22 + 1 + 1 unequal charges on the sphere S² with the Yukawa repulsion exp(−2r)/r

24 classical particles lie on the unit sphere in ℝ³: 22 of kind A with charge q = 1, 1 of kind B with charge q = 2 and 1 of kind C with charge q = 6. A pair at chord distance r has the energy qq′ times exp(−2r)/r. Enclose the lowest total energy E₀.

Bounds are rounded outwards (lower ones down, upper ones up). Unless stated otherwise, gaps come from the printed bounds.

Write exp(−2r)/r as f(t), with t = x·y = 1 − r²/2. The zonal polynomials of S² are P₁ = t, P₂ = (3t² − 1)/2, P₃ = (5t³ − 3t)/2, P₄ = (35t⁴ − 30t² + 3)/8, … By the addition theorem, Σ_ij z_i z_j P_k(t_ij) ≥ 0 for any weights z.

First take z = q. Then any h = Σ c_k P_k ≤ f with c₁, c₂, … ≥ 0 gives E₀ ≥ [900c₀ − 62h(1)]/2, as Σq = 30 and Σq² = 62. That is the Delsarte–Yudin problem for M = 450/31 ≈ 14.516 equal particles. If their low multipoles vanished, a particle's partners would have Σ t^j = M⟨t^j⟩ − 1, with the uniform average ⟨t^j⟩, that is −1, 3.8387, −1, 1.9032, −1, 1.0737, … The best h of degree m touches f at the nodes t of their Gauss or Radau rule, with weights w, and proves 31 Σ w f. The table uses the unrounded t and w.
m | t (w) | f(t) | lower bound
1 | −0.074 (13.52) | 0.03639 | 15.2
2 | −1 (3.31), 0.227 (10.2) | 0.009158, 0.06687 | 22.0
3 | −0.623 (6.49), 0.433 (7.03) | 0.01511, 0.1116 | 27.36
4 | −1 (1.37), −0.392 (6.47), 0.510 (5.68) | 0.009158, 0.02130, 0.1396 | 29.25
5 | −0.844 (2.86), −0.239 (5.56), 0.539 (5.09) | 0.01118, 0.02727, 0.1528 | 29.80

A single h touches f at the same t for all pairs, whatever their charges. Instead give pairs of the kinds a and b their own h_ab = c_ab + Σ G_k[a, b] P_k ≤ f. If the matrices G_k are positive semidefinite, each multipole term T_k = ½ Σ_ij q_i q_j G_k[a_i, a_j] P_k(t_ij) is nonnegative, and E is a constant plus Σ_pairs qq′(f − h_ab) + Σ T_k. A certificate of degree 3, checked in interval arithmetic, is
h_AA = 0.0937 + 0.191 P₁ + 0.147 P₂ + 0.083 P₃
h_AB = 0.0916 + 0.173 P₁ + 0.127 P₂ + 0.063 P₃
h_AC = 0.0798 + 0.129 P₁ + 0.08 P₂ + 0.027 P₃
h_BC = 0.0755 + 0.118 P₁ + 0.069 P₂ + 0.021 P₃
The lone B has no pair of its own, and G_k[B, B] = 0.159, 0.11, 0.049. The lone C has no pair of its own, and G_k[C, C] = 0.088, 0.044, 0.009. The G_k pass an exact positivity test, with determinants 1.3×10⁻⁷, 1.7×10⁻⁸, 0. The constant is qq′c_ab for each pair, less ½q² Σ_k G_k[a, a] for each particle:
E₀ ≥ 231 × 0.0937 + 44 × 0.0916 + 132 × 0.0798 + 12 × 0.0755 − 11 × 0.421 − 2 × 0.318 − 18 × 0.141 = 29.3097.

Semidefinite programs give the best certificates. The middle columns are the dual optimum's nearest shell with at least 0.05 partners, as t (partners), and are uncertified.
degree | A around A | A around B | A around C | B around C | lower bound | seconds
1 | −0.011 (21) | −0.045 (22) | −0.169 (22) | −0.207 (1) | 15.5 | 0.1
2 | 0.312 (15.98) | 0.264 (15.86) | 0.087 (16.36) | 0.028 (1) | 22.9 | 0.1
3 | 0.538 (10.81) | 0.477 (11.35) | 0.244 (12.19) | 0.166 (0.61) | 29.44 | 0.2
5 | 0.699 (6.44) | 0.612 (7.49) | 0.351 (10.06) | 0.237 (0.41) | 34.58 | 0.3
8 | 0.746 (4.78) | 0.663 (6.39) | 0.455 (7.59) | −0.34 (0.16) | 35.976 | 0.5
13 | 0.748 (4.7) | 0.662 (6.41) | 0.453 (7.66) | −0.362 (0.59) | 35.996 | 0.8
22 | 0.749 (4.68) | 0.663 (6.38) | 0.453 (7.64) | −0.365 (0.55) | 36.0007 | 1.9

The best of 800 numerical descents (point group Cs) has its nearest pairs in these ranges (up to four in a row).
pairs | t (partners) | energy of all such pairs
A around A | 0.79 to 0.64 (4.73), 0.45 (0.36), 0.36 to 0.12 (5.36), 0.05 to −0.12 (1.36) | 24.47010
A around B | 0.68 to 0.66 (6), 0.23 to 0.18 (3), 0.12 (2), 0.01 (2) | 4.01845
A around C | 0.46 to 0.43 (8), −0.14 to −0.22 (7), −0.7 to −0.71 (4), −0.79 (2) | 7.28934
B around C | −0.25 (1) | 0.31963
So 36.0007 ≤ E₀ ≤ 36.0976. Relative to the upper bound, the gap is 17% with a single h of degree 5, and with matrices 57% at degree 1, 37% at 2, 18% at 3, 4.2% at 5, 0.34% at 8, 0.28% at 13 and 0.27% at 22.

From unrounded values, the last gap comes from f − h on AA pairs (41%), T₈ (11%), T₇ (6%), T₅ (6%) and other terms, each no larger (36% in all). In the degree-22 certificate, the top eigenvectors of G₁, G₂, …, times the charges, weight a C 3.55, 2.66, 1.61, 0.52, −0.45, −1.19, −1.58, −1.2 times as much as an A, against the charge ratio 6.